Bounds on ground-state correlations in the attractive Hubbard model on the square lattice at n = 4/5

Spin-½ electrons move on an infinite two-dimensional lattice. The bond vectors, in the lattice basis, are (1,0), (0,1). Each site has four bonds.

  H = −Σ_bonds t T_ij + Σ_sites U d_i,

with T_ij = Σ_σ (c†_iσ c_jσ + h.c.), n_i = n_i↑ + n_i↓ and d_i = n_i↑ n_i↓. Here t = 1 and U = −1. There are n = 4/5 electrons per site, and e is the ground-state energy per site. What can be proved about ⟨d(00)⟩ and ⟨T(00,01)⟩ and about other local means, in any ground state averaged over the translations and point symmetries of H? Sites are named by position, so 10 is the site at (1,0).

Bounds and proved ranges are rounded outwards (lower ends down, upper ends up), and a tiny safety margin can shift even round values. Percentages and ratios come from the printed numbers.

Averaging also over spin rotations changes none of the means bounded here. The state's expectation values (moments) have the given density, and obey four more kinds of constraint. Minimizing and maximizing a mean over all symmetric moments that do so is a semidefinite program, whose dual certifies the range.

Positivity: ⟨O†O⟩ ≥ 0 for every O on one bond, and for all linear combinations of the following. Operators are taken from windows: those of radius 0 to 2, counted in bonds, around the sites 00 01 10 hold 3, 10 and 21 sites. The largest supplies c_i; b_i. That of radius 1 supplies S_i; {n_i, n_i²}; c_i c_i; c†_i c_j; c_i c_j; ñ_i c_j; S_i c_j; c†_i c_j c_j; S_i S_j. Here a pair i, j is a bond; ñ_i = n_i − 1; b_iσ = (2n_i,−σ − 1)c_iσ; S is the spin. Adjoints and all spin components are included. Positivity is also imposed for all O on the sites 00 01 10 11. These involve 734 moments and give e ≥ −1.854.

Energy: a ground state lies below every trial state. Uncorrelated sites, filled at random so as to minimize just the on-site terms, have energy −0.4. A Hartree–Fock state with no appreciable local spins and about equal densities on all sites gives e ≤ −1.742. Separate strips holding 7/8 of the bonds, in matrix-product states of bond dimension 50, give e ≤ −1.551. So the moments' energy is held below −1.742.

Stationarity: ⟨[H, O]⟩ = 0 for every number-conserving O. A search among O of low degree gave seven independent equations with no new moments, raising the bound to −1.851. An example follows. We write P_ij = c†_i↑ c†_i↓ c_j↓ c_j↑ + h.c., X_ij = Σ_σ (c†_iσ c_jσ + h.c.) n_i,−σ, Y_ij = Σ_σ (c†_iσ c_jσ + h.c.)(n_i,−σ − n_j,−σ)², S_ij = ½ c†_i σ c_j + h.c. (σ being the Pauli matrices) and R_kij = c†_k↑ c†_k↓ (c_i↓ c_j↑ + c_j↓ c_i↑) + h.c.
O = Σ_σ n_i,−σ c†_iσ c_jσ − h.c., with i = 20, j = 10, gives after merging equivalent terms
  4⟨d(10)⟩ − ⟨n(10) n(20)⟩ + 4⟨S(10)·S(20)⟩ + 2⟨P(10,20)⟩ − 0.5⟨Y(10,20)⟩ + 2⟨X(10,21)⟩ + ⟨X(00,20)⟩ − ⟨n(20) T(10,21)⟩ + 4⟨S(20)·S(10,21)⟩ + 2⟨R(20,10,21)⟩ − 0.5⟨n(20) T(10,30)⟩ + 2⟨S(20)·S(10,30)⟩ + ⟨R(20,10,30)⟩ = 0.
Without stationarity, the moments found at the lowest and highest ⟨d(00)⟩ make it −0.66 and 0.84.

Stability: the state is a ground state of H − μN for some chemical potential μ, so ⟨O†[H − μN, O]⟩ ≥ 0. This is imposed for linear combinations of one-site operators from the window of radius 1. Since μ is unknown, they have to conserve N. For Hermitian O it is the sum rule ⟨[O, [H, O]]⟩ ≥ 0:
  O = d(00) gives 4⟨X(00,01)⟩ ≥ 0;
  O = n(00) gives 4⟨T(00,01)⟩ ≥ 0.

The table has the proved ranges as constraints are added, and then as some are weakened again.
constraints | ⟨d(00)⟩ | ⟨T(00,01)⟩ | seconds
single bonds and energy | 0.011 to 0.382 | 0.680 to 1.601 | <0.1
positivity and energy | 0.107 to 0.274 | 0.734 to 0.838 | 6
+ stationarity | 0.136 to 0.236 | 0.753 to 0.836 | 6
+ stability | 0.136 to 0.236 | 0.753 to 0.836 | 6
no energy ceiling | 0.000 to 0.401 | −0.001 to 0.836 | 5
no energy ceiling and no stability | 0.000 to 0.401 | −0.836 to 0.836 | 5
For ⟨d(00)⟩, stationarity narrows the range by 40%. With no ceiling it is 4.0 times as wide. For ⟨T(00,01)⟩, stationarity narrows the range by 20%. With no ceiling it is 10 times as wide, and there stability cuts 50% of the range.

With all constraints, the proved ranges are these, beside uncertified values.
mean | bonds apart | proved range | best trial state
⟨d(00)⟩ | 0 | 0.136 to 0.236 | 0.160
⟨T(00,01)⟩ | 1 | 0.753 to 0.836 | 0.791
⟨T(00,11)⟩ | 2 | 0.015 to 0.368 | 0.226
⟨T(00,20)⟩ | 2 | −0.340 to 0.391 | −0.057
⟨S(00)·S(01)⟩ | 1 | −0.121 to −0.004 | −0.059
⟨S(00)·S(20)⟩ | 2 | −0.197 to 0.198 | −0.0003
⟨S(00)·S(11)⟩ | 2 | −0.164 to 0.075 | −0.005
⟨n(00) n(01)⟩ | 1 | 0.320 to 0.773 | 0.562
⟨n(00) n(20)⟩ | 2 | 0.259 to 1.036 | 0.640
⟨n(00) n(11)⟩ | 2 | 0.324 to 0.986 | 0.634
⟨P(00,01)⟩ | 1 | −0.065 to 0.272 | 0.078

The sign of the spin correlation is antiferromagnetic for ⟨S(00)·S(01)⟩, and left open for ⟨S(00)·S(20)⟩ and ⟨S(00)·S(11)⟩. The energy itself is known to 8.1% of the 1.342 gained over the uncorrelated sites: −1.851 ≤ e ≤ −1.742.